Electron capture from hydrogen (n = 1) into Si¹³⁺ (n = 8)

An electron in ℝ³ has H = −½Δ − 14/r_A − 1/r_B in atomic units, with A and B fixed R apart. In ξ = (r_A+r_B)/R and η = (r_B−r_A)/R, the level 8kσ of SiH¹⁴⁺ has axial angular momentum m = 0, no node in ξ and 7 nodes in η, and 9lσ has one more in η (the names are those of the united atom). How close do their energies E come for 10 ≤ R ≤ 15?

Bounds are rounded outwards (lower ones down, upper ones up). Percentages and the tables' bounds on the gap come from the printed numbers.

A's n = 8 parabolic state with n₁ = 0, n₂ = 7 has E ≈ −49/32 − 1/R − 6/R² − 264/(7R³), and B's n = 1 state with n₂ = 0 has E ≈ −1/2 − 14/R. To order 1/R these uncertified curves meet at 13/(33/32) = 12.6, and with all their terms at 11.9. Their combinations have 7 + 0 = 7 or 8 nodes in η.

With E = −2p²/R², 2r_Ar_B(H−E) is the sum of X = −∂(ξ²−1)∂ + p²(ξ²−1) − 15Rξ on ξ > 1 and Y = −∂(1−η²)∂ + p²(1−η²) − 13Rη on |η| < 1. Both levels use X's lowest eigenvalue α, with Y's eighth or ninth β. Those never coincide, so 8kσ and 9lσ can't cross. As α + β grows with p and vanishes at a level, the level is above a trial energy exactly when α + β > 0 there. On Laguerre and Legendre series, X and Y are diagonal plus a sum of squares. Dropping the squares beyond a cut gives exact floors under α and β, and zeroing the coefficients beyond it gives ceilings.
At R = 12.2 and p = 11.2, 8kσ has α ≤ −169 and β ≤ 168, so α + β ≤ −1, and 9lσ has α ≥ −169.4 and β ≥ 170.6, so α + β ≥ 1.2. In Y, 125.4(1−η²) − 158.6η crests at η = −0.63 with the value 175.5, 7.8 above 8kσ's β ≈ 167.7, so the electron has to tunnel from B to A.

At 12.2, cuts at N Laguerre and L Legendre terms give:
N | L | 8kσ | 9lσ | apart by at least | time
2 | 14 | [−5.23, −1.65] | [−3.75, −1.41] | overlap | 20 ms
2 | 16 | [−2.90, −1.67] | [−2.17, −1.55] | overlap | 20 ms
3 | 18 | [−1.772, −1.696] | [−1.664, −1.625] | 0.032 | 20 ms
3 | 20 | [−1.732, −1.712] | [−1.655, −1.643] | 0.057 | 20 ms
3 | 23 | [−1.7173, −1.7160] | [−1.6480, −1.6450] | 0.068 | 20 ms
4 | 23 | [−1.7163, −1.7160] | [−1.6453, −1.6451] | 0.0707 | 20 ms

From 10 to 15 the two trade places. The last column has each one's probability (uncertified) of being on B's side of the crest in Y's potential.
R | 8kσ | 9lσ | gap ≤ | on B
10 | [−1.94, −1.93] | [−1.71, −1.70] | 0.24 | 0.70, 0.24
11.5 | [−1.770, −1.769] | [−1.677, −1.676] | 0.094 | 0.51, 0.41
12.2 | [−1.71611, −1.71610] | [−1.64519, −1.64518] | 0.0710 | 0.23, 0.69
13 | [−1.684, −1.683] | [−1.590, −1.589] | 0.095 | 0.04, 0.88
15 | [−1.65, −1.64] | [−1.45, −1.44] | 0.21 | <0.01, 0.93

A table says nothing between its rows, but the product RE falls as R grows, by the virial theorem. So on a stretch [x, y] the gap is at least (y × 9lσ's floor at y − x × 8kσ's ceiling at x)/y. For instance,
on [13.7, 15], (13.7×1.66 − 15×1.45)/15 ≥ 0.0661;
on [12.99, 13.7], (12.99×1.683 − 13.7×1.537)/13.7 ≥ 0.0587;
on [12.57, 12.99], (12.57×1.697 − 12.99×1.591)/12.99 ≥ 0.0511;
on [12.26, 12.57], (12.26×1.712 − 12.57×1.622)/12.57 ≥ 0.0477;
on [11.97, 12.26], (11.97×1.73 − 12.26×1.642)/12.26 ≥ 0.0470;
on [11.61, 11.97], (11.61×1.759 − 11.97×1.658)/11.97 ≥ 0.0480;
on [11.02, 11.61], (11.02×1.817 − 11.61×1.673)/11.61 ≥ 0.0516;
on [10, 11.02], (10×1.935 − 11.02×1.69)/11.02 ≥ 0.0658.
8 stretches prove a gap of at least 0.0400, 20 stretches (0.5 s) prove 0.0650, and 52 stretches (1.2 s) prove 0.0700. So the least gap is in [0.0700, 0.0710], which fixes it to 1.4%; its top end is 14% of hydrogen's n = 1 binding energy.

The slopes of the two series differ by 13/R² − 12/R³ − 113/R⁴ = 0.0756 at R = 12.2. With that, Landau–Zener theory (no bound) gives even odds of capture in one passage at the radial speed π(0.0710)²/(2 ln 2 × 0.0756) = 0.15.